Bottom of the lowest band, from local energies, in a centred rectangular lattice with plane group c2mm

A particle in the infinite continuum has H = −∇² + V, where

V = −C₁
C₁ = cos x cos y

The coordinates are the phases bᵢ·r of the conventional cell's reciprocal basis, so ∇² = ∂x² + 1.5∂y², with energies in units of ħ²b₁²/2m. Reciprocal vectors G = (h, j) have integer entries with h + j even, and |G|² = h² + 1.5j². Bound the least energy E₀, which is measured from V's mean.

Bounds are rounded outwards (lower ones down, upper ones up). Percentages come from the printed numbers.

Term by term, V ≥ v = −(1×1) = −1. To improve on E₀ ≥ −1, write H = (∇ + ∇S)†·(∇ + ∇S) + ε, with S real and periodic. Here ε = V + ∇²S − |∇S|² is the local energy of exp(−S). The first term is nonnegative and annihilates exp(−S), so min ε ≤ E₀ ≤ max ε (Barta).

Build S from C₁. Each symmetrized wave C below has −∇²C = tC, so its coefficient in ∇Cᵢ·∇Cⱼ is that in CᵢCⱼ times (tᵢ + tⱼ − t)/2.

wave | t | size at most
C₁ | 2.5 | 1
C₂ = cos 2x | 4 | 1
C₃ = cos 2y | 6 | 1
C₄ = cos 2x cos 2y | 10 | 1

C₁² = 1/4 + (1/4) C₂ + (1/4) C₃ + (1/4) C₄, so |∇C₁|² = 5/8 + (1/8) C₂ − (1/8) C₃ − (5/8) C₄

For S = s₁C₁, ε has mean −0.625 s₁², and its terms include C₁ times −1 − 2.5 s₁.

The coefficient −0.4 would make ∇²S cancel V. Taking just that, S = −0.4 C₁ gives
ε = −0.1 − 0.02 C₂ + 0.02 C₃ + 0.1 C₄.
The waves add up to at most 0.14000 in size, so E₀ ≥ −0.2400.

Tuned for the true minimum, S = −0.35 C₁ gives
ε = −0.0765625 − 0.125 C₁ − 0.0153125 C₂ + 0.0153125 C₃ + 0.0765625 C₄.
At (0, π/2), ε ≈ −0.1838, and subdivision proves −0.2051 ≤ ε ≤ 0.126 everywhere.

Since min ε is concave in S, it can be maximized numerically, and then proved by subdivision. The listed waves join S in order of their terms' sizes in the last ε above. The shortfall is measured from the upper end of −0.09838565 ≤ E₀ ≤ −0.09838563, which Ritz's method and a Schur complement give in 519 fully symmetric functions (the ground state is positive, so it has that symmetry).

waves in S | rounded coefficient of C₁ | E₀ ≥ | relative shortfall | time
C₁ | −0.35 | −0.2051 | 108% | 17 ms
+ C₂, C₄ | −0.39 | −0.1199 | 22% | 22 ms
+ C₃ | −0.39 | −0.1096 | 11% | 23 ms
+ 4 more from the previous row's ε | −0.40 | −0.09920 | 0.83% | 40 ms
+ 8 more from the previous row's ε | −0.40 | −0.098406 | 0.021% | 85 ms
+ 16 more from the previous row's ε | −0.40 | −0.09838579 | 0.00016% | 0.1 s

Add one wave to C₁ and optimize again. C₂ with a rounded coefficient of −0.0071 gives E₀ ≥ −0.1777 (removing 26% of the shortfall), C₃ with 0.0048 gives −0.1778 (26%) and C₄ with 0.010 gives −0.1287 (72%).

Second-order perturbation theory gives −1²×(1/4)/2.5 ≈ −0.1000, which is provably too low, by about 1.6% of |E₀|.